Combining N-representability conditions on a budget: 8 electrons in 6 orbitals of 1,2,4-triazole with its N4–H8 bond stretched to 1.70 Å

1,2,4-triazole (C₂H₃N₃, SMILES c1nc[nH]n1, with its heavy atoms numbered from the left), with its N4–H8 bond stretched from 1.01 to 1.70 Å. Bond lengths in Å: C1–N2, C3–N4 1.35; N4–N5 1.34; C1–N5 1.31. We keep 8 electrons in 6 localized RHF/6-31G* orbitals, and freeze the other 28. Filled in the mean field: 1 = σ(N4–N5), 2 = sp(N5), 3 = π(C3–N4), 4 = π(C1–N5). Empty: 5 = π*(N2–C1–N5), 6 = σ*(N4–N5).

H = Σ h_pq E_pq + ½ Σ (pq|rs)(E_pq E_rs − δ_qr E_ps), where E_pq = a_p†a_q + b_p†b_q, and a and b annihilate up and down electrons. Our bounds are for this finite model, defined by these rounded integrals, with h_pq = h_qp, (pq|rs) = (qp|rs) = (rs|pq) and all others zero. Repulsion integrals under 10 were replaced by their mean field. All energies are in millihartree.
h11 = −4599, h22 = −3825, h33 = −3253, h44 = −3288, h55 = −2659, h66 = −3529, h12 = −159, h16 = 200, h26 = 160, h34 = −364, h35 = −19, h45 = −588
(11|11) = 804, (11|22) = 495, (11|33) = 515, (11|44) = 440, (11|55) = 396, (11|66) = 732, (22|22) = 760, (22|33) = 303, (22|44) = 478, (22|55) = 424, (22|66) = 549, (33|33) = 552, (33|44) = 310, (33|55) = 301, (33|66) = 494, (44|44) = 483, (44|55) = 451, (44|66) = 458, (55|55) = 478, (55|66) = 415, (66|66) = 736
(12|12) = 25, (13|13) = 39, (14|14) = 21, (15|15) = 11, (16|16) = 185, (24|24) = 40, (25|25) = 35, (26|26) = 45, (34|34) = 19, (35|35) = 30, (36|36) = 23, (45|45) = 120, (46|46) = 18, (56|56) = 17
(11|12) = 12, (11|16) = 14, (11|26) = −55, (11|34) = 65, (11|35) = −19, (11|45) = 107, (22|12) = 25, (22|16) = −134, (22|34) = 56, (22|35) = 38, (22|45) = 150, (33|16) = 105, (33|26) = −35, (33|34) = 21, (33|35) = −64, (33|45) = 33, (44|16) = −87, (44|34) = 30, (44|35) = 41, (44|45) = 55, (55|16) = −66, (55|34) = 12, (55|35) = 40, (66|12) = 10, (66|16) = −19, (66|26) = −37, (66|34) = 61, (66|35) = −14, (66|45) = 123
(12|16) = −20, (12|26) = −25, (12|45) = 14, (13|14) = 20, (13|24) = 10, (13|25) = 11, (13|36) = 22, (13|56) = −16, (14|15) = 12, (14|24) = 13, (14|25) = 13, (14|46) = −16, (14|56) = −17, (15|24) = 10, (15|25) = 10, (15|46) = −13, (15|56) = −11, (16|26) = −11, (16|34) = −13, (16|35) = −50, (16|45) = −51, (24|25) = 36, (24|56) = −11, (25|46) = −10, (25|56) = −11, (34|45) = 37, (46|56) = 15

What is the best lower bound on the energy E of the lowest singlet that we can find, if the conditions that we add to P, Q and G may cost 1200 in all? The variational 2-RDM (two-electron reduced density matrix) lower bound, or bootstrap, is a semidefinite program. Its unknowns are the one- and two-body moments (expectation values), and it minimizes ⟨H⟩ under conditions that the true state meets. The moments that it finds, the minimizer, need not be those of any state. They can be taken real, and averaged over spin rotations and the changes of orbitals' signs that leave H unchanged. We start with the sum rules ⟨N⟩ = 8, ⟨E_pq N⟩ = 8⟨E_pq⟩ and ⟨S²⟩ = 0, and with ⟨O†O⟩ ≥ 0 for every O that removes two electrons (the P condition), adds two (Q) or moves one (G).

For orbital 1, say, n1 = E11, m1 = 2 − n1, S1 is its spin, and z1, s1 and d1 project on zero, single and double occupation. A configuration lists the number of electrons in each orbital. The upper bound comes from a trial state, here the lowest singlet eigenvector, at −17498.993. Its main configurations, with their weights rounded down, are 222200 96.6%, 222020 1.9%, 022202 0.59%, 121211 0.24%, 122111 0.18%, 221120 0.07%. Numbers are computed in floating point unless they are called proved. Proved bounds are rounded outwards. Unproved energies and gains can be off by 1 in their last digit, as we round them so that they add up. Working uses the printed numbers, an expectation value given without working uses the unrounded moments, and a 0 may be a small number rounded.

P, Q and G give −17500.822, which leaves a gap of 1.829. We show a few of the moments, rounded, in units of 10⁻⁵. We mostly pick ones that differ a lot from the trial state's, or that a test below depends on.
moment | meaning | trial state | minimizer
z2 | sp(N5) empty | 104 | 161
m4n6 | holes in π(C1–N5) times electrons in σ*(N4–N5) | 323 | 742
n5n6 | electrons in π*(N2–C1–N5) times electrons in σ*(N4–N5) | 563 | 1324
S2·S5 | spin correlation of sp(N5) and π*(N2–C1–N5) | −20 | −44
E61² | a pair from σ(N4–N5) to σ*(N4–N5) | −15510 | −16184
E41E65 | electrons from σ(N4–N5) to π(C1–N5) and from π*(N2–C1–N5) to σ*(N4–N5) | 1424 | 2147
E51E64 | electrons from σ(N4–N5) to π*(N2–C1–N5) and from π(C1–N5) to σ*(N4–N5) | −469 | 2406
Against the trial state, the minimizer changes the terms of H that move no electrons by +2.81. Among the others, it saves most on moving a pair from σ(N4–N5) to σ*(N4–N5) (−1.25), then two electrons from σ(N4–N5) and π(C1–N5) to π*(N2–C1–N5) and σ*(N4–N5) (−0.86), then a pair from sp(N5) to σ*(N4–N5) (−0.67).
With K = n5 + n6 electrons excited, ⟨K(K − 1)⟩/⟨K⟩ would be 1 for double excitations alone. It is 1.02 in the trial state and 1.22 in the minimizer, whose excitations come in larger bunches.

Erdahl's T1 condition is ⟨O†O + OO†⟩ ≥ 0 for any sum O of products of three annihilators. The three-body terms cancel. T2 is like T1, but for products of a creator followed by two annihilators. The negative eigenvalues of the whole T1 matrix, over spin orbitals, add up to −1257 in those units, with most weight on products of the orbitals 455 (12%), 146 (11%), 355 (11%) and 166 (10%). Those of T2 add up to −13126, led by 5†16 (5%), 6†16 (4%), 4†45 (4%) and 4†46 (3%).

To find the numbered tests, we scan thousands of simple inequalities at the minimizer, and pick a few that it breaks, favouring short ones with a large estimated gain.

(1) An odd number of electrons in π*(N2–C1–N5) leaves a net spin. With Y = n5 − 1 and T = 2 S2 + S5, Y + 2Tz is odd, so its square is at least 1, and averaging over rotations gives 3Y² + 4T² ≥ 3.
⟨Y²⟩ = ⟨1 − n5 + 2 d5⟩ = 100000 − 5083 + 2(2209) = 99335
⟨T²⟩ = ⟨3 s2 + ¾ s5 + 4 S2·S5⟩ = 3(39) + ¾(666) + 4(−44) = 440.5
⟨3Y² + 4T² − 3⟩ = 3(99335) + 4(440.5) − 300000 = −233, which is impossible. The trial state gives 430.

(2) This tests the amplitude for moving two electrons from σ(N4–N5) and π*(N2–C1–N5) to π(C1–N5) and σ*(N4–N5) with the T2 operators u = E56a1, v = E41a1 and w = E51a6, writing (u,v) for ⟨u†v + vu†⟩.
(u,u) = ⟨n6 + ½ m1n5 − ½ m1n6 − ½ n5n6 − 2 S5·S6⟩ = 2069 + ½(890) − ½(3289) − ½(1324) − 2(−95) = 397.5
(v,v) = ⟨½ m4 + z1 − ½ m1m4⟩ = ½(4408) + 663 − ½(566) = 2584
(w,w) = ⟨n6 + ½ m1n5 − ½ m1n6 − ½ n5n6 − 2 S1·S5⟩ = 2069 + ½(890) − ½(3289) − ½(1324) − 2(7) = 193.5
(u,v) = ⟨½ E41E65⟩ = ½(2147) = 1073.5
(u,w) = ⟨−½ n6 − ¼ m1n5 + ¼ m1n6 + ¼ n5n6 + S1·S5 − S1·S6 + S5·S6⟩ = −½(2069) − ¼(890) + ¼(3289) + ¼(1324) + 7 − (−261) + (−95) ≈ 69
(v,w) = ⟨−½ E41E65 − ½ E61E45⟩ = −½(2147) − ½(−1557) = −295
For O = 2u − v − w, (O,O) = 4(397.5) + 2584 + 193.5 − 4(1073.5) − 4(69) + 2(−295) = −792.5, which is impossible. The trial state gives 2350. Mixing in 792.5/3142.5 ≈ 25% of the trial state would repair it, so alone it can close at most that much of the gap.

(3) This tests the amplitude for moving two electrons from σ(N4–N5) and π*(N2–C1–N5) to π(C1–N5) and σ*(N4–N5) with the T2 operators u = E56a1, v = E41a1 and w = E31a1.
(u,u) = ⟨n6 + ½ m1n5 − ½ m1n6 − ½ n5n6 − 2 S5·S6⟩ = 2069 + ½(890) − ½(3289) − ½(1324) − 2(−95) = 397.5
(v,v) = ⟨½ m4 + z1 − ½ m1m4⟩ = ½(4408) + 663 − ½(566) = 2584
(w,w) = ⟨½ m3 + z1 − ½ m1m3⟩ = ½(564) + 663 − ½(274) = 808
(u,v) = ⟨½ E41E65⟩ = ½(2147) = 1073.5
(u,w) = ⟨½ E31E65⟩ = ½(215) = 107.5
(v,w) = ⟨−½ E43 + ½ E43m1⟩ = −½(456) + ½(−136) = −296
For O = 7u − 3v − 2w, (O,O) = 49(397.5) + 9(2584) + 4(808) − 42(1073.5) − 28(107.5) + 12(−296) = −5683.5, which is impossible. The trial state gives 16793.

Braces limit O to some orbitals. Three sets in braces give the orbitals for each of O's three factors. Doublet or quartet limits O to that spin. We can ask that a few orbitals have a positive reduced density matrix, with only the electron numbers and spins that the other orbitals can complete. Its higher moments are new unknowns, shared with any other condition on those orbitals.
A condition's cost is its number of Lagrange multipliers: one for an equation or inequality, and r(r + 1)/2 for each spin block with r rows, which makes 2034 for P, Q and G. Its least eigenvalue is that of its matrix at the current minimizer, in the moments' units, with a row for each distinct product of operators. Its gain is the rise in the bound when we add it and solve again. A density matrix has a row for each allowed state. Higher moments are chosen to make the least eigenvalue as large as possible, even where kept conditions share them.
These are the candidates, each tried on its own. Some come from the tests. The others are of types drawn at random, with any orbitals picked from many choices for a large estimated gain, at this minimizer or at the one with another candidate added.
condition | cost | least eigenvalue | gain
(a) (2) alone | 1 | – | 0.051
(b) T2 on {1,2} | 39 | −36 | 0.032
(c) T2 on {3,4,5}†{1}{1,6} | 51 | −83 | 0.117
(d) T1 on {1,2,3,6} | 220 | −63 | 0.169
(e) density matrices of {1,2,4}, {1,2,5} and {1,2,6} | 273 | −7.5 | 0.326
(f) T1 on {4,5,6}{4,5,6}{1,3,5,6} | 379 | −55 | 0.065
(g) quartet T2 on {1,2,3,4,5,6}†{1,5,6}{4,5,6} | 666 | −115 | 0.469
(h) T1 on {1,2,6}{1,2,6}{2,3,4,5,6} | 685 | −76 | 0.155

Do the gains add? We try some pairs.
conditions | cost | sum of their gains | gain together
(a) and (c) | 52 | 0.168 | 0.117
(a) and (d) | 221 | 0.220 | 0.190
(a) and (f) | 380 | 0.116 | 0.098
(a) and (h) | 686 | 0.206 | 0.163
(b) and (c) | 90 | 0.149 | 0.139
(b) and (d) | 259 | 0.201 | 0.183
(b) and (e) | 312 | 0.358 | 0.326
(b) and (f) | 418 | 0.097 | 0.080
(c) and (d) | 271 | 0.286 | 0.238
(c) and (f) | 430 | 0.182 | 0.156
(e) and (g) | 939 | 0.795 | 0.787
(f) and (h) | 1064 | 0.220 | 0.203
Of these pairs, (a) and (c) overlap most, by 0.051. No pair gains much more than its parts.

These are all the combinations that fit the budget and leave no room for another candidate.
conditions | cost | sum of their gains | gain together
(a), (b), (c), (d), (e) and (f) | 963 | 0.760 | 0.467
(a), (b), (c), (d) and (g) | 977 | 0.838 | 0.675
(a), (b), (c), (d) and (h) | 996 | 0.524 | 0.323
(a), (b), (c), (e) and (g) | 1030 | 0.995 | 0.787
(a), (b), (c), (e) and (h) | 1049 | 0.681 | 0.426
(a), (b), (c), (f) and (g) | 1136 | 0.734 | 0.488
(a), (b), (c), (f) and (h) | 1155 | 0.420 | 0.242
(a), (b), (d), (e) and (g) | 1199 | 1.047 | 0.834
(a), (d), (e) and (h) | 1179 | 0.701 | 0.440
We keep (a), (b), (d), (e) and (g). Adding up the separate gains would have made the same choice.

The gap is now 0.995. What is still wrong with the minimizer? The unit is now 10⁻⁴.
moment | meaning | trial state | minimizer
m3 | holes in π(C3–N4) | 46 | 57
m3n5 | holes in π(C3–N4) times electrons in π*(N2–C1–N5) | 60 | 84
n5n6 | electrons in π*(N2–C1–N5) times electrons in σ*(N4–N5) | 56 | 91
E61² | a pair from σ(N4–N5) to σ*(N4–N5) | −1551 | −1578
E51E64 | electrons from σ(N4–N5) to π*(N2–C1–N5) and from π(C1–N5) to σ*(N4–N5) | −47 | 23
Against the trial state, the minimizer changes the terms of H that move no electrons by +1.96. Among the others, it saves most on moving two electrons from σ(N4–N5) and π(C1–N5) to π*(N2–C1–N5) and σ*(N4–N5) (−0.51), then a pair from σ(N4–N5) to σ*(N4–N5) (−0.50), then a pair from π(C1–N5) to π*(N2–C1–N5) (−0.29).

The negative eigenvalues of T1 add up to −43, led by 355 (21%), 455 (17%), 166 (11%) and 266 (8%). Those of T2 add up to −577, led by 1†45 (4%), 5†16 (3%), 2†35 (3%) and 4†35 (3%).

T2′ extends T2 by letting each of its two squares add its own single annihilators, on any of the same orbitals, to O.
Leaving out each addition in turn would lose 0.000, 0.000, 0.047, 0.159 and 0.493. So T2 on {1,2}, for one, could now be dropped. For comparison, P, Q and G would leave 1.094 with all of T1 at a cost of 2695, or 0.037 with all of T2′ at a cost of 30201.

For the conditions that we kept, the Lagrange multipliers write H as a constant plus terms with nonnegative expectation values (a sum-of-squares certificate, too long to print). Rounding them and the trial state, checking in exact arithmetic and rounding the result outwards proves −17499.989 ≤ E ≤ −17498.993.
Evaluating the certificate in the trial state shows where the remaining gap is, rounded so as to add up: 0.011 in P, 0.281 in Q, 0.398 in G, 0.067 in T1 on {1,2,3,6}, 0.069 in the density matrices of {1,2,4}, {1,2,5} and {1,2,6} and 0.169 in quartet T2 on {1,2,3,4,5,6}†{1,5,6}{4,5,6}. The other conditions have under 0.001 each.